Casimir inequalities for a spin-½ Heisenberg strip with four sites and two triangles per cell

Each cell n ∈ ℤ has spins aₙ, bₙ, cₙ and dₙ of length ½ (ħ = 1), and

H = Σₙ [2 (aₙ·bₙ + bₙ·dₙ + aₙ·cₙ + cₙ·dₙ + bₙ·bₙ₊₁) + 3 bₙ·cₙ].

Bound the ground-state energy per cell, e, in exact rationals by adding angular momenta.

Bounds and percentage ranges are rounded outwards (lower ends down, upper ends up), but a fraction's decimal after ≈ is rounded to the nearest. The gap and percentages come from the printed bounds.

Averaged over n, let x = ⟨aₙ·bₙ + bₙ·dₙ⟩/2, y = ⟨aₙ·cₙ + cₙ·dₙ⟩/2, z = ⟨bₙ·cₙ⟩ and u = ⟨bₙ·bₙ₊₁⟩, so that e = 4x + 4y + 3z + 2u. A block here is two groups of spins, with one coupling inside each and one between them. The pairs in a group of total length A add up to [A(A + 1) − Σs(s + 1)]/2, and groups of lengths A ≥ B have a scalar product in [−B(A + 1), AB]. A block's lowest level, averaged over its images under the lattice's symmetries, is a linear inequality on the means, and a linear program combines these.

Single bonds give x ≥ −3/4, y ≥ −3/4, z ≥ −3/4 and u ≥ −3/4, so e ≥ −3 − 3 − 9/4 − 3/2 = −39/4 = −9.75.

Blocks of three spins:
- b₁·(a₁ + d₁) ≥ −½×(1 + 1), so x ≥ −1/2 (the last optimum had −3/4).
- (a₁ + b₁ + c₁)² ≥ 3/4 (spin ½ or more) puts its three pairs' sum at or above (3/4 − 3×3/4)/2, so x + y + z ≥ −3/4 (was −9/4).
- c₁·(a₁ + d₁) ≥ −½×(1 + 1), so y ≥ −1/2 (was −3/4).
- b₂·(b₁ + b₃) ≥ −½×(1 + 1), so u ≥ −1/2 (was −3/4).
Then e = x + 3(x + y + z) + y + 2u ≥ −1/2 − 9/4 − 1/2 − 1 = −17/4 = −4.25. An optimal point is x = −1/2, y = −1/2, z = 1/4, u = −1/2.

Blocks of four spins:
- b₂·(b₁ + a₂ + b₃) ≥ −½×(3/2 + 1), so x + 2u ≥ −5/4 (was −3/2).
Then e = 3(x + y + z) + (x + 2u) + y ≥ −9/4 − 5/4 − 1/2 = −4. An optimal point is x = −5/12, y = −1/2, z = 1/6, u = −5/12. Such blocks of five or six gain nothing in x, y, z and u alone.

Bring in the uncoupled p = ⟨aₙ·dₙ⟩, which must cancel in the end:
- With a₁ + b₁ + d₁ of length ½ or 3/2, 3 c₁·(a₁ + b₁ + d₁) + a₁·b₁ + a₁·d₁ + b₁·d₁ is at least −9/4 − 3/4 = −3 or −15/4 + 3/4 = −3, so 2x + 6y + 3z + p ≥ −3.
- b₂·(b₁ + a₂ + d₂ + b₃) ≥ −½×(2 + 1), so x + u ≥ −3/4 (was −5/6).
- a₁·d₁ ≤ ½×½, so p ≤ 1/4.
Then e = 2(x + y + z) + (1/3)(2x + 6y + 3z + p) + (2/3)(x + u) + (2/3)(x + 2u) − (1/3)p ≥ −3/2 − 1 − 1/2 − 5/6 − 1/12 = −47/12 ≈ −3.9167. An optimal point is x = −1/4, y = −5/12, z = −1/12, u = −1/2, p = 1/4.

Bring in the uncoupled q = ⟨aₙ·bₙ₊₁ + bₙ·aₙ₊₁ + bₙ·dₙ₊₁ + dₙ·bₙ₊₁⟩/4, r = ⟨bₙ·cₙ₊₁ + cₙ·bₙ₊₁⟩/2 and t = ⟨bₙ·bₙ₊₂⟩, which must cancel in the end:
- With b₁ + a₂ + c₂ + d₂ + b₃ of length ½, 3/2 or 5/2, 5 b₂·(b₁ + a₂ + c₂ + d₂ + b₃) + b₁·a₂ + b₁·c₂ + b₁·d₂ + b₁·b₃ + a₂·c₂ + a₂·d₂ + a₂·b₃ + c₂·d₂ + c₂·b₃ + d₂·b₃ is at least −15/4 − 3/2 = −21/4, −25/4 + 0 = −25/4 or −35/4 + 5/2 = −25/4, so 10x + 2y + 5z + 10u + p + 4q + 2r + t ≥ −25/4.
- With a₁ + c₁ + d₁ of length ½ or 3/2, −3 b₂·(a₁ + c₁ + d₁) + a₁·c₁ + a₁·d₁ + c₁·d₁ is at least −3/4 − 3/4 = −3/2 or −9/4 + 3/4 = −3/2, so 2y + p − 6q − 3r ≥ −3/2.
- b₁·b₃ ≤ ½×½, so t ≤ 1/4.
Then e = (6/5)(x + y + z) + (3/25)(10x + 2y + 5z + 10u + p + 4q + 2r + t) + (2/5)(2x + 6y + 3z + p) + (4/5)(x + u) + (2/25)(2y + p − 6q − 3r) − (3/5)p − (3/25)t ≥ −9/10 − 3/4 − 6/5 − 3/5 − 3/25 − 3/20 − 3/100 = −15/4 = −3.75. An optimal point is x = −1/2, y = −1/2, z = 1/4, u = −1/4, p = 1/4, q = 1/4, r = −1/4, t = 1/4.

All two-group blocks of up to six among nine consecutive spins (ordered a₁, b₁, c₁, d₁, a₂, …), with 18 unknowns, stay at −15/4. The uncoupled p, q, r and t were picked with hindsight, by trying subsets of the means in this program's certificate.

From above, take products of blocks in which two groups at full length are coupled to their least total spin. The projection theorem gives the moments, and a bond between blocks has their product. Periods of 1 and 2 cells were searched.
- Single spins, repeated every two cells: point a₁, d₁, b₂, c₂ up and b₁, c₁, a₂, d₂ down. Then x = −1/4, y = −1/4, z = 1/4 and u = −1/4, so e ≤ −7/4 = −1.75.
- Pairs, repeated every cell: couple a₁ with b₁ to a singlet, so that ⟨a₁·b₁⟩ = −3/4; likewise c₁ with d₁. Then x = (−3/4 + 0)/2 = −3/8, y = (−3/4 + 0)/2 = −3/8, z = 0 and u = 0, so e ≤ −3.
- Up to five spins, repeated every cell: couple a₁ + d₁ (spin 1) with b₁ + c₁ (spin 1) to a singlet, so that, for example, ⟨a₁·b₁⟩ = −1/2. Then x = −1/2, y = −1/2, z = 1/4 and u = 0, so e ≤ −13/4 = −3.25.

Numerically, locally translation-invariant density matrices on 11 spins certify e ≥ −3.566 (0.9 s for the best cluster tried), and a matrix-product state of bond dimension 32 certifies e ≤ −3.523 (1 s). The gap between the rational bounds −15/4 and −13/4 is 0.500, about 14% of |e| ≈ 3.523. By the numerical bounds, the rational lower bound's own error is 36 to 46% of that gap.

The matrix-product state has x = −0.377, y = −0.497, z = 0.169, u = −0.267, p = 0.250, q = 0.109, r = −0.029 and t = 0.094 (uncertified). Its excess over −15/4 is the sum of each inequality's slack times its multiplier:

inequality | slack | multiplier | product
x + y + z ≥ −3/4 | 0.045 | 6/5 | 0.054
10x + 2y + 5z + 10u + p + 4q + 2r + t ≥ −25/4 | 0.383 | 3/25 | 0.046
2x + 6y + 3z + p ≥ −3 | 0.021 | 2/5 | 0.008
x + u ≥ −3/4 | 0.106 | 4/5 | 0.085
2y + p − 6q − 3r ≥ −3/2 | 0.189 | 2/25 | 0.015
p ≤ 1/4 | 0.000 | 3/5 | 0.000
t ≤ 1/4 | 0.156 | 3/25 | 0.019

These products, from the rounded means, add up to 0.227.

With coupling J on the x, y and u bonds, e = 2Jx + 2Jy + 3z + Ju. Keep to coupled pairs. Other blocks then matter too:
- b₁·(c₁ + b₂) ≥ −½×(1 + 1), so z + u ≥ −1.
- b₂·(b₁ + c₂ + b₃) ≥ −½×(3/2 + 1), so z + 2u ≥ −5/4.

J | optimal x, y, z, u | e ≥
0 to 6/5 | −1/4, 1/4, −3/4, −1/4 | −9/4 − (1/4)J
6/5 to 3/2 | −1/4, −1/4, −1/4, −1/2 | −3/4 − (3/2)J
3/2 to 3 | −1/4, −1/2, 0, −1/2 | −2J
3 to 12 | −1/2, −1/2, 1/4, −1/4 | 3/4 − (9/4)J